Vibrational levels v = 0 to 7 of ²⁸Si⁸¹Br

The ²Π state of ²⁸Si⁸¹Br, not rotating and with electron spin ignored, is modelled in cm⁻¹ on the whole line by

H = −1.589 d²/dx² + V, V = 27820y² − 100y³ + 2800y⁴ − 600y⁵, y = 1 − e⁻ˣ < 1.

Here x = 1.4(r − 2.24) for a bond length r in Å, and the reduced mass 20.789 u gives the kinetic coefficient K = 1.589. V was fitted to CCSD(T)/def2-TZVPP energies from 2.02 to 2.60 Å (rms error 2 cm⁻¹ about its unrounded minimum) and made to keep a single well outside that range; the rounded numbers define H.

Enclose the eigenvalues E₀ < … < E₇. Could a single Morse curve have these 8 levels? All claims are about this model, not about experiment.

Bounds, including derived ones and any figure marked "at least", are rounded outwards (lower ones down, upper ones up). Unless stated otherwise, widths and differences come from the printed numbers.

A lower bound on E₇ from a trial function needs one on E₈ first. The Morse curve M = 28200y² − 16 lies under V, since V − M ≈ 16 − 380y² − 100y³ + 2800y⁴ − 600y⁵ is never negative for y ≤ 1 (Sturm's theorem). Its levels, 423.3665(v + ½) − 1.589(v + ½)² − 16, are lower bounds by the min–max principle: E₀ ≥ 195.2, E₁ ≥ 615.4, E₂ ≥ 1032.4, E₃ ≥ 1446.3, E₄ ≥ 1856.9, E₅ ≥ 2264.4, E₆ ≥ 2668.7, E₇ ≥ 3069.8 and E₈ ≥ 3467.8.

As trial functions take φ_v = exp(−(132.48 − v)x − 133e⁻ˣ) L_v^(264.96 − 2v)(266e⁻ˣ), with L a Laguerre polynomial. They are the eigenfunctions of a Morse curve close to 28108(y − 0.00015)², and their mean energies ε and variances σ² are rational. Kato's inequalities, ε − σ²/(β − ε) ≤ E_v ≤ ε + σ²/(ε − α) for E_(v−1) ≤ α < ε < β ≤ E_(v+1), pass each level's best bound so far to its neighbour. Going down, the first step is 3076.87973 − 18.380/(3467.8 − 3076.87973) for E₇. Going up from E₀ ≤ 209.9752, the first step is 627.76050 + 3.247/417.7853 for E₁.

v | ε | σ² | lower | upper
0 | 209.97515 | 1.623 | 209.9712 | 209.9752
1 | 627.76050 | 3.247 | 627.7526 | 627.7683
2 | 1042.81502 | 5.5130 | 1042.8016 | 1042.8283
3 | 1455.13161 | 7.0972 | 1455.1142 | 1455.1489
4 | 1864.70326 | 7.8296 | 1864.6840 | 1864.7224
5 | 2271.52305 | 8.5906 | 2271.5017 | 2271.5442
6 | 2675.58413 | 11.212 | 2675.5561 | 2675.6119
7 | 3076.87973 | 18.380 | 3076.8327 | 3076.9256

Lehmann's method uses all functions at once: if (H − λ)(H − 3467.8) is negative on a j-dimensional space, at least j levels lie between λ and 3467.8, and as at most 8 lie below that, E_(8−j) > λ. Take exp(−(125.48 + k)x − 133e⁻ˣ) for k = 0, …, N − 1, which span φ₀ to φ₇ at N = 8. With Ritz values from above, the widths for some of the levels, in parts per million of the fundamental (417.8 cm⁻¹), are as follows. The first row is the table above, and the others are taken before rounding. Only the first row's time includes optimizing the exponents.

functions | E₀ | E₁ | E₃ | E₅ | E₆ | E₇ | time
one each | 9.6 | 38 | 83 | 100 | 130 | 220 | 700 ms
N = 8 | <0.001 | 0.0014 | 0.70 | 10 | 26 | 100 | 10 ms
N = 12 | <0.001 | <0.001 | <0.001 | <0.001 | 0.0041 | 1.8 | 10 ms
N = 16 | <0.001 | <0.001 | <0.001 | <0.001 | <0.001 | <0.001 | 20 ms

For v = 4 and 5, ε is provably below E_v (by up to 0.00050), so the mean alone would have been a false upper bound. The best of these enclosures for ²⁸Si⁸¹Br, rounded outwards, are:

v | E_v | E_v − 2E_(v−1) + E_(v−2)
0 | [209.97312, 209.97313] | –
1 | [627.75703, 627.75704] | –
2 | [1042.81242, 1042.81243] | [−2.72854, −2.72850]
3 | [1455.13077, 1455.13078] | [−2.73706, −2.73702]
4 | [1864.70376, 1864.70377] | [−2.74538, −2.74534]
5 | [2271.52321, 2271.52322] | [−2.75356, −2.75352]
6 | [2675.58111, 2675.58112] | [−2.76157, −2.76153]
7 | [3076.86962, 3076.86963] | [−2.76941, −2.76937]

A Morse spectrum has equal second differences, so these levels are not one. Extrapolating it from the lowest three gives 21E₂ − 35E₁ + 15E₀ for v = 7. That lies in [3077.16122, 3077.16193], and is too high by at least 0.29 cm⁻¹.

Gaps and ratios use the printed bounds unless stated. Intermediate decimals and uncertified values are each rounded from full precision.